Replacing the long-range repulsion in a 12-dot piece of the triangular lattice by a short-range lower bound

The dots, with one orbital each, lie on a triangular grid:

 1   2
   3   4   5   6
 7           8   9
  10  11  12

The 16 nearest-neighbour bonds are 1–2–3–4–5–6, 8–9, 10–11–12, 1–3, 2–4, 3–7, 5–8, 6–8, 6–9, 7–10 and 8–12. The Hamiltonian is H = −t Σ hᵢⱼ + U Σ nᵢ↑nᵢ↓ + Σ Vᵢⱼnᵢnⱼ, where hᵢⱼ = Σσ (c†ᵢσ cⱼσ + h.c.) hops along a bond. Here t = 1 and U = 12, so energies are in units of t. The last sum has each pair of dots once. At r spacings apart, Vᵢⱼ is 4/r rounded to 0.01.

E₀ is the lowest energy of this finite extended Hubbard model with four electrons. How much of the repulsion can a short-range model keep, while staying below it as an operator?

Bounds are rounded outwards (lower ones down, upper ones up), and the uniform repulsion W is rounded down. Errors come from the printed numbers.

Up to one-body terms the repulsion is ½Σᵢⱼ Vᵢⱼnᵢnⱼ, with Vᵢᵢ = U. Some of its rows are:
dot 1: 12.00, 4.00, 4.00, 2.31, 1.51, 1.11, 2.31, 1.15, 0.92, 1.51, 1.33, 1.11
dot 2: 4.00, 12.00, 4.00, 4.00, 2.31, 1.51, 2.00, 1.51, 1.15, 1.51, 1.51, 1.33
dot 3: 4.00, 4.00, 12.00, 4.00, 2.00, 1.33, 4.00, 1.51, 1.11, 2.31, 2.00, 1.51
dot 4: 2.31, 4.00, 4.00, 12.00, 4.00, 2.00, 2.31, 2.31, 1.51, 2.00, 2.31, 2.00
dot 5: 1.51, 2.31, 2.00, 4.00, 12.00, 4.00, 1.51, 4.00, 2.31, 1.51, 2.00, 2.31
dot 6: 1.11, 1.51, 1.33, 2.00, 4.00, 12.00, 1.11, 4.00, 4.00, 1.15, 1.51, 2.00

Put xᵢ = nᵢ − ρᵢ, with ρ = (0.4, 0.34, 0.25, 0.09, 0.26, 0.45, 0.35, 0.38, 0.47, 0.5, 0.17, 0.34) rounded from the density of H's numerical ground state, so that Σxᵢ = 0; all eigenvalues below are on such neutral vectors. If V − W is positive semidefinite on them, dropping ½x·(V − W)x can only lower the energy. This is Onsager's argument, and it leaves the repulsion W and a one-body potential. The simpler model's ground state, tried in the full H, also gives an upper bound. A uniform on-site W can be as large as V's least eigenvalue, 6.458, whose charge pattern is (0.19, −0.10, −0.43, 0.45, −0.46, 0.18, 0.26, 0.33, −0.18, −0.21, 0.18, −0.22). With W = 6.45, the dropped term's mean in H's numerical ground state is spread over V's eigenvectors as follows.

eigenvalue v | ⟨x²⟩ along it | ½(v − 6.45)⟨x²⟩
6.458 | 0.2692 | 0.001
6.798 | 0.3000 | 0.052
6.978 | 0.3304 | 0.087
7.445 | 0.3701 | 0.184
7.678 | 0.2865 | 0.176
8.556 | 0.2836 | 0.299
8.872 | 0.2779 | 0.337
10.567 | 0.1771 | 0.365
11.037 | 0.1671 | 0.383
14.640 | 0.0810 | 0.332
18.204 | 0.0365 | 0.215

A small semidefinite program then chooses, for each of three ranges, a W that is positive semidefinite on neutral vectors and makes that mean nearly least, and V − W ⪰ 0 is checked exactly after rounding. The longest-ranged W is not shown. The table has each entry where some W isn't 0.

dot or pair | V | W on-site | W up to one bond
1 | 12.00 | 7.66 | 9.88
2 | 12.00 | 7.64 | 9.62
3 | 12.00 | 6.35 | 9.27
4 | 12.00 | 4.23 | 8.30
5 | 12.00 | 6.11 | 8.70
6 | 12.00 | 7.29 | 10.24
7 | 12.00 | 6.41 | 8.50
8 | 12.00 | 6.16 | 9.13
9 | 12.00 | 7.55 | 9.64
10 | 12.00 | 7.61 | 9.00
11 | 12.00 | 4.77 | 9.20
12 | 12.00 | 7.79 | 9.11
1–2 | 4.00 | 0 | 2.07
1–3 | 4.00 | 0 | 1.82
2–3 | 4.00 | 0 | 1.74
2–4 | 4.00 | 0 | 1.14
3–4 | 4.00 | 0 | 1.29
3–7 | 4.00 | 0 | 1.16
4–5 | 4.00 | 0 | 1.15
5–6 | 4.00 | 0 | 1.70
5–8 | 4.00 | 0 | 1.39
6–8 | 4.00 | 0 | 1.98
6–9 | 4.00 | 0 | 2.13
7–10 | 4.00 | 0 | 1.15
8–9 | 4.00 | 0 | 1.74
8–12 | 4.00 | 0 | 1.38
10–11 | 4.00 | 0 | 1.50
11–12 | 4.00 | 0 | 1.64

Each interacting model's energy is certified by Cholesky factorization in every spin sector, in about 2.0 s. The best determinant found, which breaks spin symmetry with |n↑ − n↓| up to 0.62, gives 3.133, which is 0.569 above the last row's upper bound. Errors are measured from that bound, as shares of this correlation energy.

W | largest eigenvalue of V − W | dropped term's mean in H's state | Σ⟨nᵢ↑nᵢ↓⟩ in the simpler model | E₀ ≥ | E₀ ≤ | lower bound's error
none (Hartree) | 18.20 | 10.748 | 0.63 | −11.667 | 10.900 | 2501%
uniform on-site | 11.75 | 2.431 | 0.07 | −0.559 | 3.408 | 549%
on-site | 11.33 | 1.900 | 0.06 | −0.404 | 3.555 | 522%
up to one bond | 4.98 | 0.496 | 0.04 | 2.007 | 2.703 | 98%
up to two bonds | 1.83 | 0.206 | 0.04 | 2.350 | 2.572 | 38%
all of V | 0.00 | 0.000 | 0.04 | 2.563 | 2.564 | –

A lower bound loses the dropped mean plus whatever the simpler model gains by relaxing: in the row “on-site”, 1.900 + 1.068 = 2.968. Cutting V off in the fluctuations x, while keeping the one-body potential, isn't safe. Taking U alone or U and the bonds' Vᵢⱼ as W leaves least eigenvalues of −5.54 and −5.41 in V − W, and gives energies of about 6.998 and 2.868, both above E₀.